Band bottom of a centred rectangular array of dots and antidots with plane group cm

A particle in the infinite continuum has H = −∇²/(4π²) + V. The cell is spanned by perpendicular vectors of lengths 1 and 1.25, with the extra translation (1/2, 1/2). With centres in fractional coordinates, V = −2.5 in discs of radius 0.17 centred at (0.2, 0.7) and (0.3, 0.2); V = 2.5 in a disc of radius 0.13 centred at (0, 0.35); and V = 0 elsewhere. Bound its least energy E₀.

Bounds are rounded outwards (lower ones down, upper ones up), and each term in a sum's upper bound is rounded up. Percentage widths come from the printed numbers.

The discs fill f = 4×π×0.17²/1.25 ≈ 0.290534 and 2×π×0.13²/1.25 ≈ 0.08495 of the cell. So ⟨V⟩ ≈ −0.51396, its variance is σ² ≈ 2.083, and −2.5 ≤ E₀ ≤ −0.513. Wave vectors are listed in the reciprocal basis, so exp(2πi G·r) is periodic for integers G = (h, j) with h + j even, and |G|² = h² + 0.64j². The ground state is periodic, and every wave but the constant has kinetic energy t = |G|² ≥ 1.64. Temple's bound fails, since 1.64 − 2.5 doesn't exceed ⟨V⟩. Capping all those t at 1.64 lowers H to 1.64 + V minus 1.64 times the projector on the constant. So E is a lower bound if 1.64 + V − E is positive, with harmonic mean at least 1.64. At E = −1.585 that mean is 1/(0.290534/0.725 + 0.08495/5.725 + 0.624516/3.225) ≈ 1.6414.

The Fourier coefficients are V(G) = Σ V f F S, where F = 2J₁(x)/x at x = 2π|G| × radius, and S is the mean of exp(−2πi G·r) over the centres. Let w sum |V(G)|² over a set of equivalent G, so that by Parseval the w total σ². Off the constant, H ≥ t − 2.5, so by the Schur complement any E below −0.86 with Σ w/(t − 2.5 − E) ≤ ⟨V⟩ − E is a lower bound. Try E = −1.629, with F and w calculated from unrounded values:

G | count | t | x | F | S | w | w/(t − 0.871) ≤
(1, 1) | 4 | 1.64 | 1.37, 1.05 | 0.784, 0.869 | −0.095 + 0.294i, −0.588 − 0.809i | 0.41278 | 0.5368
(0, 2) | 2 | 2.56 | 1.71, 1.31 | 0.677, 0.801 | −0.809 − 0.588i, −0.309 + 0.951i | 0.6445 | 0.3816
(2, 0) | 2 | 4 | 2.14, 1.63 | 0.528, 0.702 | −0.809, 1 | 0.4221 | 0.1349
(2, 2) | 4 | 6.56 | 2.74, 2.09 | 0.315, 0.544 | 0.655 + 0.476i, −0.309 + 0.951i | 0.1374 | 0.0242
(1, 3) | 4 | 6.76 | 2.78, 2.12 | 0.300, 0.533 | 0.25 − 0.182i, 0.951 − 0.309i | 0.0113 | 0.0020
(3, 1) | 4 | 9.64 | 3.32, 2.54 | 0.129, 0.385 | 0.25 − 0.769i, −0.588 − 0.809i | 0.0206 | 0.0024
(0, 4) | 2 | 10.24 | 3.42, 2.61 | 0.100, 0.357 | 0.309 + 0.951i, −0.809 − 0.588i | 0.0401 | 0.0043
(2, 4) | 4 | 14.24 | 4.03, 3.08 | −0.039, 0.200 | −0.25 − 0.769i, −0.809 − 0.588i | 0.0155 | 0.0012

The remaining 0.379, or 18% of σ², has t ≥ 14.76 and adds at most 0.0273. The total, 1.1147, is under ⟨V⟩ − E ≥ 1.1150, so E₀ ≥ −1.629, which is worse than −1.585.

Now keep all waves below t = Λ, and write [g] for a function's matrix in them. Schur's bound subtracts ([V²] − [V]²)/(Λ − 2.5 − E) from [V]. Capping the kinetic energy at Λ replaces [V] by [1/(Λ + V − E)]⁻¹ − Λ + E, since a positive g is at least [1/g]⁻¹. Either way, E is a lower bound if t plus that matrix has no eigenvalue below E.

waves | Λ | Ritz (upper) | Schur | capped | width/(⟨V⟩ − E₀) | time
1 | 1.64 | −0.51 | −2.15 | −1.59 | 192% | 4 ms
9 | 6.56 | −1.01 | −1.19 | −1.14 | 23% | 5 ms
23 | 14.2 | −1.068 | −1.101 | −1.099 | 5.5% | 6 ms
67 | 36 | −1.0755 | −1.0826 | −1.0823 | 1.2% | 19 ms
199 | 102 | −1.0770 | −1.0786 | −1.0786 | 0.28% | 0.1 s
593 | 306 | −1.07745 | −1.07775 | −1.07775 | 0.053% | 2.3 s

So −1.07775 ≤ E₀ ≤ −1.07745. From 67 waves on, the width falls about as Λ^−1.5. The Ritz state has kinetic energy 0.46, and 63% and 1.2% of its weight in the two sets of discs, which fill 29% and 8.5%.

Second-order perturbation theory has Σw/t ≈ 0.2517 + 0.2518 + 0.1055 + 0.0209 + 0.0017 + 0.0021 + 0.0039 + 0.0011, plus at most 0.0257. Its energy, in [−1.179, −1.152], is provably too low.

At other strengths:

V scaled by | ⟨V⟩ | capped, one wave | E₀ from 199 waves
−1 | 0.514 | −1.119 | [−0.2315, −0.2295]
0.25 | −0.128 | −0.209 | [−0.1678, −0.1676]
1 | −0.514 | −1.585 | [−1.0786, −1.0770]
4 | −2.056 | −8.892 | [−7.214, −7.199]